A Jastrow factor for the transverse-field Ising model on a graph of seven sites and nine bonds

Each site has a spin ½ with Pauli matrices X, Y, Z, and a string is a product of these. Enclose the lowest eigenvalue E₀ of
  (a) H = −Z₁Z₂ − Z₁Z₃ − Z₂Z₄ − Z₃Z₅ − Z₄Z₆ − Z₄Z₇ − Z₅Z₆ − Z₅Z₇ − Z₆Z₇ − X₁ − X₂ − X₃ − X₄ − X₅ − X₆ − X₇
  (b) H = Z₁Z₂ + Z₁Z₃ + Z₂Z₄ + Z₃Z₅ + Z₄Z₆ + Z₄Z₇ + Z₅Z₆ + Z₅Z₇ + Z₆Z₇ − 4X₁ − 4X₂ − 4X₃ − 4X₄ − 4X₅ − 4X₆ − 4X₇

Bounds are rounded outwards (lower ones down, upper ones up). Percentages come from the rounded numbers as printed.

(a) Call a bond broken if its ZZ term is positive, and let ψ be the product of a factor x for each broken bond. No off-diagonal element of H is positive, so the least value of Hψ/ψ is a lower bound (Barta). Flipping a spin multiplies ψ by x for each of its bonds that breaks, and by 1/x for each that heals. Divide the size of each ZZ coupling into shares for its first and second site. Then Hψ/ψ is a sum over sites of a field term, the coefficient of X times those factors, and a bond term, the shares of the broken bonds minus those of the others. Each site can be minimized separately. Take
bond | x | shares of its two sites
1–2 | 3/5 | 1/2, 1/2
1–3 | 3/5 | 3/4, 1/4
2–4 | 2/3 | 3/4, 1/4
3–5 | 2/3 | 3/4, 1/4
4–6 | 3/4 | 1/2, 1/2
4–7 | 3/4 | 1/2, 1/2
5–6 | 3/4 | 1/2, 1/2
5–7 | 3/4 | 1/2, 1/2
6–7 | 2/3 | 1/2, 1/2
Each line names a site's bonds, and gives its field term plus its bond term for every pattern, in binary order with 1 for broken (00, 01, 10, 11 for two bonds):
  site 1 (1–2, 1–3), x = (3/5, 3/5), shares (1/2, 3/4): −9/25 − 5/4, −1 + 1/4, −1 − 1/4, −25/9 + 5/4; least −161/100
  site 2 (1–2, 2–4), x = (3/5, 2/3), shares (1/2, 3/4): −2/5 − 5/4, −9/10 + 1/4, −10/9 − 1/4, −5/2 + 5/4; least −33/20
  site 3 (1–3, 3–5), x = (3/5, 2/3), shares (1/4, 3/4): −2/5 − 1, −9/10 + 1/2, −10/9 − 1/2, −5/2 + 1; least −29/18
  sites 4 (2–4, 4–6, 4–7) and 5 (3–5, 5–6, 5–7), x = (2/3, 3/4, 3/4), shares (1/4, 1/2, 1/2): −3/8 − 5/4, −2/3 − 1/4, −2/3 − 1/4, −32/27 + 3/4, −27/32 − 3/4, −3/2 + 1/4, −3/2 + 1/4, −8/3 + 5/4; least −13/8
  sites 6 (4–6, 5–6, 6–7) and 7 (4–7, 5–7, 6–7), x = (3/4, 3/4, 2/3), shares (1/2, 1/2, 1/2): −3/8 − 3/2, −27/32 − 1/2, −2/3 − 1/2, −3/2 + 1/2, −2/3 − 1/2, −3/2 + 1/2, −32/27 + 1/2, −8/3 + 3/2; least −15/8
So E₀ ≥ −161/100 − 33/20 − 29/18 − 13/8 − 13/8 − 15/8 − 15/8 = −2671/225 ≥ −11.8712.

For an upper bound, take these blocks side by side (unnormalized, with Z = 1 on ↑):
  |↑⟩ + 4|↓⟩ on site 1, with ⟨X₁⟩ = 8/17, ⟨Z₁⟩ = −15/17
  |↑⟩ + 4|↓⟩ on site 2, with ⟨X₂⟩ = 8/17, ⟨Z₂⟩ = −15/17
  |↑⟩ + 4|↓⟩ on site 3, with ⟨X₃⟩ = 8/17, ⟨Z₃⟩ = −15/17
  |↑⟩ + 5|↓⟩ on site 4, with ⟨X₄⟩ = 5/13, ⟨Z₄⟩ = −12/13
  |↑⟩ + 5|↓⟩ on site 5, with ⟨X₅⟩ = 5/13, ⟨Z₅⟩ = −12/13
  |↑⟩ + 5|↓⟩ on site 6, with ⟨X₆⟩ = 5/13, ⟨Z₆⟩ = −12/13
  |↑⟩ + 5|↓⟩ on site 7, with ⟨X₇⟩ = 5/13, ⟨Z₇⟩ = −12/13
A term's mean is the product of its parts' means in the blocks. This gives ⟨H⟩ = −(−15/17)·(−15/17) − (−15/17)·(−15/17) − (−15/17)·(−12/13) − (−15/17)·(−12/13) − (−12/13)·(−12/13) − (−12/13)·(−12/13) − (−12/13)·(−12/13) − (−12/13)·(−12/13) − (−12/13)·(−12/13) − 8/17 − 8/17 − 8/17 − 5/13 − 5/13 − 5/13 − 5/13 ≤ −10.3966.

Hence −11.8712 ≤ E₀ ≤ −10.3966, a gap of 14% of the trial energy's depth below the spectrum's mean (at 0). Numerically (uncertified) E₀ ≈ −10.4901, so the lower bound has 94% of the slack.

(b) Take
bond | x | shares of its two sites
1–2 | 7/8 | 1/2, 1/2
1–3 | 7/8 | 1/2, 1/2
2–4 | 7/8 | 1/2, 1/2
3–5 | 7/8 | 1/2, 1/2
4–6 | 7/8 | 1/2, 1/2
4–7 | 7/8 | 1/2, 1/2
5–6 | 7/8 | 1/2, 1/2
5–7 | 7/8 | 1/2, 1/2
6–7 | 7/8 | 1/2, 1/2
The site terms are
  sites 1 (1–2, 1–3), 2 (1–2, 2–4) and 3 (1–3, 3–5), x = (7/8, 7/8), shares (1/2, 1/2): −49/16 − 1, −4, −4, −256/49 + 1; least −207/49
  sites 4 (2–4, 4–6, 4–7), 5 (3–5, 5–6, 5–7), 6 (4–6, 5–6, 6–7) and 7 (4–7, 5–7, 6–7), x = (7/8, 7/8, 7/8), shares (1/2, 1/2, 1/2): −343/128 − 3/2, −7/2 − 1/2, −7/2 − 1/2, −32/7 + 1/2, −7/2 − 1/2, −32/7 + 1/2, −32/7 + 1/2, −2048/343 + 3/2; least −3067/686
So E₀ ≥ −207/49 − 207/49 − 207/49 − 3067/686 − 3067/686 − 3067/686 − 3067/686 ≥ −30.5569.

For an upper bound, take these blocks side by side:
  4|↑↑↑⟩ + 4|↑↑↓⟩ + 4|↑↓↑⟩ + 5|↑↓↓⟩ + 5|↓↑↑⟩ + 4|↓↑↓⟩ + 4|↓↓↑⟩ + 4|↓↓↓⟩ on sites 1, 2 and 3, with ⟨X₁⟩ = ⟨X₂⟩ = ⟨X₃⟩ = 72/73, ⟨Z₂⟩ = ⟨Z₃⟩ = 0, ⟨Z₁Z₂⟩ = ⟨Z₁Z₃⟩ = −9/73
  3|↑↑↑⟩ + 4|↑↑↓⟩ + 4|↑↓↑⟩ + 4|↑↓↓⟩ + 4|↓↑↑⟩ + 4|↓↑↓⟩ + 4|↓↓↑⟩ + 3|↓↓↓⟩ on sites 4, 6 and 7, with ⟨X₄⟩ = ⟨X₆⟩ = ⟨X₇⟩ = 56/57, ⟨Z₄⟩ = ⟨Z₆⟩ = ⟨Z₇⟩ = 0, ⟨Z₄Z₆⟩ = ⟨Z₄Z₇⟩ = ⟨Z₆Z₇⟩ = −7/57
  |↑⟩ + |↓⟩ on site 5, with ⟨X₅⟩ = 1, ⟨Z₅⟩ = 0
This gives ⟨H⟩ = −9/73 − 9/73 − 7/57 − 7/57 − 7/57 − 4·(72/73) − 4·(72/73) − 4·(72/73) − 4·(56/57) − 4 − 4·(56/57) − 4·(56/57) ≤ −28.2400.

Hence −30.5569 ≤ E₀ ≤ −28.2400, a gap of 8.2% of the trial energy's depth below the spectrum's mean (at 0). Numerically E₀ ≈ −28.5253, so the lower bound has 88% of the slack.